Keeping one direction of a positive remainder for a linear rotor in an axial field

(a) A linear rotor has H = L² + V with V = 2 cos²θ − cos³θ, in units of its rotational constant. E₀ is its lowest energy. Compare V with a solvable potential, then improve that bound by the Cauchy–Schwarz inequality.
(b) As in (a), with V = 2 cos²θ − 2 cos³θ.

Bounds are rounded outwards (lower ones down, upper ones up). Percentages come from the rounded numbers as printed.

(a) The ground state has no node, so work among functions of θ alone. Here ∇²ψ = ψ″ + ψ′ cot θ, with weight sin θ. With c = cos θ ∈ [−1, 1], V = 2c² − c³.

Without V, H₀ has the levels n(n + 1), with φ = 1 at energy e₀ = 0 and a gap Δ = 2 above it. The remainder P = V is nonnegative,
  V = 2c² − c³ = c²(2 − c) ≥ 0
and dropping it gives E₀ ≥ 0.

Keep instead P ≥ |Pφ⟩⟨Pφ|/⟨P⟩ and H₀ ≥ e₀ + Δ(1 − |φ⟩⟨φ|). Their sum exceeds e₀ by at least the lower eigenvalue δ of a 2 × 2 matrix on the span of φ and Pφ, with trace Δ + ⟨P²⟩/⟨P⟩ and determinant Δ⟨P⟩. Averaging over the normalized measure, ⟨cⁿ⁺²⟩/⟨cⁿ⟩ = (n + 1)/(n + 3) and odd moments vanish, so ⟨c²⟩ = 1/3, ⟨c⁴⟩ = 1/5 and ⟨c⁶⟩ = 1/7. Then
  ⟨P⟩ = ⟨−c³ + 2c²⟩ = 2/3
  ⟨P²⟩ = ⟨c⁶ − 4c⁵ + 4c⁴⟩ = 1/7 + 4/5 = 33/35
  trace = 2 + (33/35)/(2/3) = 239/70 and determinant = 4/3
so E₀ ≥ δ = 239/140 − √((239/140)² − 4/3) > 0.449. From above, φ itself gives E₀ ≤ 2/3 < 0.667.

Take ψ = 1 + c/4 − c²/4, so that ψ′ = (c/2 − 1/4) sin θ. With the same moments,
  norm = ⟨c⁴/16 − c³/8 − 7c²/16 + c/2 + 1⟩ = 1/80 − 7/48 + 1 = 13/15
  kinetic = ⟨−c⁴/4 + c³/4 + 3c²/16 − c/4 + 1/16⟩ = −1/20 + 1/16 + 1/16 = 3/40
  potential = ⟨−c⁷/16 + c⁶/4 + 3c⁵/16 − 11c⁴/8 + 2c²⟩ = 1/28 − 11/40 + 2/3 = 359/840
and E₀ ≤ (3/40 + 359/840)/(13/15) = 211/364 < 0.580.

So 0.449 ≤ E₀ ≤ 0.580, a gap of 23% of the zero-point energy. Numerically (uncertified) E₀ ≈ 0.5753. On the same scale the lower bounds 0.000 and 0.449 miss it by 100% and 22%, and the upper bounds 0.667 and 0.580 by 16% and 0.82%. The projection recovers 78% of what dropping P lost.

(b) With c = cos θ ∈ [−1, 1], V = 2c² − 2c³.

Without V, H₀ has the levels n(n + 1), with φ = 1 at energy e₀ = 0 and a gap Δ = 2 above it. The remainder P = V is nonnegative,
  V = 2c² − 2c³ = 2c²(1 − c) ≥ 0
and dropping it gives E₀ ≥ 0.

Averaging over the normalized measure, ⟨cⁿ⁺²⟩/⟨cⁿ⟩ = (n + 1)/(n + 3) and odd moments vanish, so ⟨c²⟩ = 1/3, ⟨c⁴⟩ = 1/5 and ⟨c⁶⟩ = 1/7. Then
  ⟨P⟩ = ⟨−2c³ + 2c²⟩ = 2/3
  ⟨P²⟩ = ⟨4c⁶ − 8c⁵ + 4c⁴⟩ = 4/7 + 4/5 = 48/35
  trace = 2 + (48/35)/(2/3) = 142/35 and determinant = 4/3
so E₀ ≥ δ = 71/35 − √((71/35)² − 4/3) > 0.360. From above, φ itself gives E₀ ≤ 2/3 < 0.667.

Take ψ = 1 + c/2 − c²/4, so that ψ′ = (c/2 − 1/2) sin θ. With the same moments,
  norm = ⟨c⁴/16 − c³/4 − c²/4 + c + 1⟩ = 1/80 − 1/12 + 1 = 223/240
  kinetic = ⟨−c⁴/4 + c³/2 − c/2 + 1/4⟩ = −1/20 + 1/4 = 1/5
  potential = ⟨−c⁷/8 + 5c⁶/8 − 5c⁴/2 + 2c²⟩ = 5/56 − 1/2 + 2/3 = 43/168
and E₀ ≤ (1/5 + 43/168)/(223/240) = 766/1561 < 0.491.

So 0.360 ≤ E₀ ≤ 0.491, a gap of 28% of the zero-point energy. Numerically (uncertified) E₀ ≈ 0.4671. On the same scale the lower bounds 0.000 and 0.360 miss it by 100% and 23%, and the upper bounds 0.667 and 0.491 by 43% and 5.1%. The projection recovers 77% of what dropping P lost.